Thermal correlation of the spin-½ anisotropic XY antiferromagnet in a field on the CdSO₄ net with two types of bond at T = 16

The infinite CdSO₄ net has sites A and B in each cell (x,y,z). With a bare letter meaning cell 0, the bonds of type 1 are the translates of A–A(0,1,0), A–B and A–B(0,0,−1); those of type 2 are the translates of B–B(1,0,0). Each site has Pauli matrices X, Y, Z, and H is the sum of 2 XᵢXⱼ + YᵢYⱼ over bonds of type 1, (1/2) XᵢXⱼ + (1/4) YᵢYⱼ over bonds of type 2 and −Zᵢ over sites. Bound ⟨X₁X₂⟩, where spin 1 is on A and spin 2 is on A(0,1,0), in any equilibrium state at temperature T = 16 that has all of H's symmetries.

Bounds are rounded outwards (lower ones down, upper ones up), unless marked "about". Gaps come from the printed numbers.

In equilibrium no local operator a can lower the free energy, which gives the energy–entropy balance ⟨a†[H,a]⟩/T ≥ ⟨a†a⟩ ln(⟨a†a⟩/⟨aa†⟩). The right side is convex, and so at least its tangent (1 + t)⟨a†a⟩ − c⟨aa†⟩ whenever c ≥ eᵗ.

Number the nearby sites 3 = A(0,−1,0), 4 = B, 5 = B(0,0,−1), 6 = A(0,2,0), 7 = B(0,1,0), 8 = B(0,1,−1). Then [H, X₁] = −2iZ₁Y₂ − 2iZ₁Y₃ − 2iZ₁Y₄ − 2iZ₁Y₅ − 2iY₁ and [H, Z₁] = −4iY₁X₂ − 4iY₁X₃ + 2iX₁Y₂ + 2iX₁Y₃ − 4iY₁X₄ + 2iX₁Y₄ − 4iY₁X₅ + 2iX₁Y₅, and so on. Symmetry, with complex conjugation, reduces the averages needed below to m₁ = ⟨X₁X₂⟩, m₂ = ⟨Y₁Y₂⟩, m₃ = ⟨Z₁Z₂⟩, m₄ = ⟨Z₁⟩, m₅ = ⟨Y₁Y₄⟩, m₆ = ⟨Y₂Y₃⟩, m₇ = ⟨Y₂Y₄⟩, m₈ = ⟨X₁X₄⟩, m₉ = ⟨X₂X₃⟩ and m₁₀ = ⟨X₂X₄⟩. Each inequality is scaled to whole numbers.

For a lower bound:
a = Z₂ − iX₁Y₂ − iY₁X₂ + Z₁ has ⟨a†a⟩ = 4 − 4m₁ + 4m₂ + 4m₃, ⟨aa†⟩ = 4 + 4m₁ − 4m₂ + 4m₃ and ⟨a†[H,a]⟩ = 8 − 24m₁ + 8m₃ + 16m₄ − 16m₅ − 8m₆ − 16m₇ − 32m₈ + 16m₉ + 32m₁₀, and with t = 1, c = 11/4 gives 7 + 35m₁ − 38m₂ + 7m₃ + 2m₄ − 2m₅ − m₆ − 2m₇ − 4m₈ + 2m₉ + 4m₁₀ ≥ 0.
a = −iY₂ + X₁Z₂ + iY₁ − Z₁X₂ has ⟨a†a⟩ = 4 − 4m₁ − 4m₂ − 4m₃, ⟨aa†⟩ = 4 + 4m₁ − 4m₂ + 4m₃ and ⟨a†[H,a]⟩ = 16 − 32m₁ − 24m₂ − 16m₃ − 16m₅ + 8m₆ + 16m₇ − 32m₈ + 16m₉ + 32m₁₀, and with t = 1, c = 11/4 gives 8 + 34m₁ − 9m₂ + 36m₃ − 2m₅ + m₆ + 2m₇ − 4m₈ + 2m₉ + 4m₁₀ ≥ 0.
a = Z₂ − iX₁Y₂ + iY₁X₂ − Z₁ has ⟨a†a⟩ = 4 − 4m₁ − 4m₂ − 4m₃, ⟨aa†⟩ = 4 + 4m₁ + 4m₂ − 4m₃ and ⟨a†[H,a]⟩ = 24 − 40m₁ − 32m₂ − 24m₃ − 16m₅ + 8m₆ + 16m₇ − 32m₈ + 16m₉ + 32m₁₀, and with t = 3/2, c = 9/2 gives 19 + 51m₁ + 52m₂ − 19m₃ − 2m₅ + m₆ + 2m₇ − 4m₈ + 2m₉ + 4m₁₀ ≥ 0.
The positive operator (1 − X₂X₄)(1 + X₁X₄) gives 1 − m₁ + m₈ − m₁₀ ≥ 0.
Added with weights 9, 2, 7, 68, these make 280 + 672m₁ + 4m₂ + 2m₃ + 18m₄ − 36m₅ − 4m₈ + 36m₉ + 4m₁₀ ≥ 0. As no m exceeds 1 in size, m₁ ≥ −4/7.

For an upper bound:
a = −iY₂ − X₁Z₂ − iY₁ − Z₁X₂ has ⟨a†a⟩ = 4 + 4m₁ + 4m₂ − 4m₃, ⟨aa†⟩ = 4 − 4m₁ + 4m₂ + 4m₃ and ⟨a†[H,a]⟩ = −16 − 32m₁ − 24m₂ + 16m₃ − 16m₅ − 8m₆ − 16m₇ − 32m₈ − 16m₉ − 32m₁₀, and with t = 1/2, c = 5/3 gives −2 − 88m₁ − 5m₂ + 82m₃ − 6m₅ − 3m₆ − 6m₇ − 12m₈ − 6m₉ − 12m₁₀ ≥ 0.
a = −iY₂ − X₁Z₂ + iY₁ + Z₁X₂ has ⟨a†a⟩ = 4 + 4m₁ − 4m₂ + 4m₃, ⟨aa†⟩ = 4 − 4m₁ − 4m₂ − 4m₃ and ⟨a†[H,a]⟩ = −16 − 32m₁ + 8m₂ − 16m₃ + 16m₄ − 16m₅ + 8m₆ + 16m₇ − 32m₈ − 16m₉ − 32m₁₀, and with t = 1/2, c = 5/3 gives −2 − 88m₁ − m₂ − 82m₃ + 6m₄ − 6m₅ + 3m₆ + 6m₇ − 12m₈ − 6m₉ − 12m₁₀ ≥ 0.
a = Z₂ + iX₁Y₂ + iY₁X₂ + Z₁ has ⟨a†a⟩ = 4 + 4m₁ − 4m₂ + 4m₃, ⟨aa†⟩ = 4 − 4m₁ + 4m₂ + 4m₃ and ⟨a†[H,a]⟩ = −8 − 24m₁ − 8m₃ + 16m₄ − 16m₅ + 8m₆ + 16m₇ − 32m₈ − 16m₉ − 32m₁₀, and with t = 1, c = 11/4 gives 5 − 41m₁ + 38m₂ + 5m₃ + 2m₄ − 2m₅ + m₆ + 2m₇ − 4m₈ − 2m₉ − 4m₁₀ ≥ 0.
The positive operator (1 + X₂X₄)(1 + X₁X₄) gives 1 + m₁ + m₈ + m₁₀ ≥ 0.
The positive operator (1 + X₂X₃)(1 − X₁X₃) gives 1 − 2m₁ + m₉ ≥ 0.
Added with weights 6, 6, 1, 142, 71, these make 194 − 1097m₁ + 2m₂ + 5m₃ + 38m₄ − 74m₅ + m₆ + 2m₇ − 6m₈ − 3m₉ − 6m₁₀ ≥ 0. As no m exceeds 1 in size, m₁ ≤ 331/1097, about 0.302.

Imposing this for every a on k connected sites, at 12 equally spaced t up to ±0.6875, with stationarity and positive density matrices on k + 1 sites, is a semidefinite program. Gaps are relative to the size of the last interval's midpoint, −0.134.
k | shapes of k sites | unknown averages | m₁ ≥ | m₁ ≤ | gap | time
1 | 2 | 11 | −1.000 | 1.000 | 1493% | 0.2 s
2 | 3 | 63 | −0.283 | −0.010 | 204% | 0.6 s
3 | 6 | 521 | −0.203 | −0.064 | 104% | 21 s

At k = 3, the range is [−0.986, 0.986] without the balance inequalities, [−0.435, −0.054] with only the negative t, [−0.204, −0.057] with only the positive t, and [−0.207, −0.062] with four t up to ±0.5625. Leaving out stationarity gives [−0.204, −0.062]. At other temperatures, with the t spaced to suit, it is [−0.036, −0.027] at T = 64, [−0.080, −0.047] at T = 32, [−0.558, −0.026] at T = 8 and [−0.951, 0.137] at T = 4.